Classical spins with Kitaev and Dzyaloshinskii–Moriya terms on the triangular lattice, with J₁, K₁, D₁ and J₂

The infinite triangular lattice consists of the integer points (x, y), with metric R² = x² + xy + y². Each site has a classical unit vector S in three dimensions, and each pair of class 1 has the energy J₁ S·S′ + K₁ S_γS′_γ + D₁ n·(S×S′) and each pair of class 2 has the energy J₂ S·S′. For the separation (x, y) from S to S′, n is the shortest integer vector along (x + y, −x, −y), and γ is the axis on which n vanishes.

class | R² | example | pairs per site
1 | 1 | (0,0) to (1,0) | 3
2 | 3 | (0,0) to (1,1) | 3

Bound the ground-state energy per site, E₀, for (J₁, K₁, D₁, J₂) = (6, −4, −1, 2), (1, 1, 4, −3), (−5, 2, −3, 1) and (2, 4, 1, 2).

Decimal bounds, including those on singular values, are rounded outwards (lower ones down, upper ones up). Gaps come from the printed bounds.

The Luttinger–Tisza method relaxes |S| = 1 on every site to ⟨|S|²⟩ = 1 on average. The energy is then a quadratic form in Fourier modes, so E₀ ≥ min λ(k), where λ is the lowest eigenvalue of Λ = ½ Σ M e^(ik·r), summed over the separations r, with M the matrix of a bond S·MS′. Here k·r = ux + vy. The nonzero upper entries are
Λ(x,x) = J₁(cos u + cos(u−v) + cos v) + K₁ cos(u−v) + J₂(cos(2u−v) + cos(u+v) + cos(u−2v))
Λ(x,y) = D₁(i sin(u−v) − i sin v)
Λ(x,z) = D₁(i sin u + i sin(u−v))
Λ(y,y) = J₁(cos u + cos(u−v) + cos v) + K₁ cos v + J₂(cos(2u−v) + cos(u+v) + cos(u−2v))
Λ(y,z) = D₁(i sin u + i sin v)
Λ(z,z) = J₁(cos u + cos(u−v) + cos v) + K₁ cos u + J₂(cos(2u−v) + cos(u+v) + cos(u−2v))

Symmetric points of the zone, with some exact eigenvalues, are:
k₁ = (0°, 0°): 3J₁ + K₁ + 3J₂ (×3)
k₂ = (180°, 0°): −J₁ − K₁ − J₂ (×2), K₁ − J₁ − J₂
k₃ = (−120°, 120°): (6J₂ − 3J₁ − K₁)/2 (×3)

For (6, −4, −1, 2), the largest singular value of M is at most 6.243 in class 1 and 2 in class 2, so term by term E₀ ≥ −3·6.243 − 3·2 ≥ −24.73.
In floating point, λ = 20, −12, −1 at the symmetric points. The least found is −12, at k₂. A grid of N steps along each reciprocal period misses at most B(2π/N)²/8, where B sums bounds on Λ's second derivatives in those phases. With B = 52, the grids N = 8, 64, 8192 (refined only where needed, in interval arithmetic) each have the least λ = −12, and so prove E₀ ≥ −16.1, −12.063, −12.0001.
Collinear spins with periods (1,0), (−1,2), pointing along [0,0,1] at (0,0); [0,0,−1] at (0,1), have energies per site, coupling by coupling, of (−6, −4, 0, −2) and E = −12. So −12.0001 ≤ E₀ ≤ −12. Relative to the size of the upper bound, the gaps were 106% (terms) and 0.00083% (Luttinger–Tisza, all from the grid and rounding).

For (1, 1, 4, −3), the largest singular value of M is at most 6.353 in class 1 and 3 in class 2, so term by term E₀ ≥ −3·6.353 − 3·3 ≥ −28.06.
Here λ = −5, 1, −11 at the symmetric points. The least found is −11.9110, at k = (−108.3°, 108.3°). With B = 66, the grids N = 8, 64, 8192 have the least λ = −10.7046, −11.8975, −11.9110, and so prove E₀ ≥ −15.8, −11.978, −11.9111. The eigenvector there is elliptical, with axis ratio 0.89.
Coplanar spins, optimized in the 10-site cell with periods (1,1), (5,−5) (directions not listed), have energies (−1.4267, −0.5637, −2.0536, −7.8535) and E ≤ −11.8975. So −11.9111 ≤ E₀ ≤ −11.8975. The gaps were 136% (terms) and 0.11% (Luttinger–Tisza).

For (−5, 2, −3, 1), the largest singular value of M is at most 6.831 in class 1 and 1 in class 2, so term by term E₀ ≥ −3·6.831 − 3·1 ≥ −23.50.
Here λ = −10, 2, 19/2 at the symmetric points. The least found is −14.7153, at k = (59.9°, 0°). With B = 46, the grids N = 8, 64, 8192 have the least λ = −14.3489, −14.7137, −14.71526, and so prove E₀ ≥ −17.9, −14.770, −14.7153, in 0.2 s.
Coplanar spins, optimized in the 6-site cell with periods (1,0), (−3,6) (directions not listed), have energies (−9.9997, 1.1337, −6.3484, 0.5000) and E ≤ −14.7144. So −14.7153 ≤ E₀ ≤ −14.7144. The gaps were 60% (terms) and 0.0061% (Luttinger–Tisza).

For (2, 4, 1, 2), the largest singular value of M is at most 6.243 in class 1 and 2 in class 2, so term by term E₀ ≥ −3·6.243 − 3·2 ≥ −24.73.
Here λ = 16, −8, 1 at the symmetric points. The least found is −8.4575, at k = (155.9°, 0°). With B = 46, the grids N = 8, 64, 8192 have the least λ = −8, −8.4552, −8.45749, and so prove E₀ ≥ −11.6, −8.511, −8.4575.
Coplanar spins, optimized in the 30-site cell with periods (1,0), (−15,30) (directions not listed), have energies (−1.6541, −3.6364, −0.8509, −2.3159) and E ≤ −8.4573. So −8.4575 ≤ E₀ ≤ −8.4573. The gaps were 192% (terms) and 0.0024% (Luttinger–Tisza, at the level of rounding).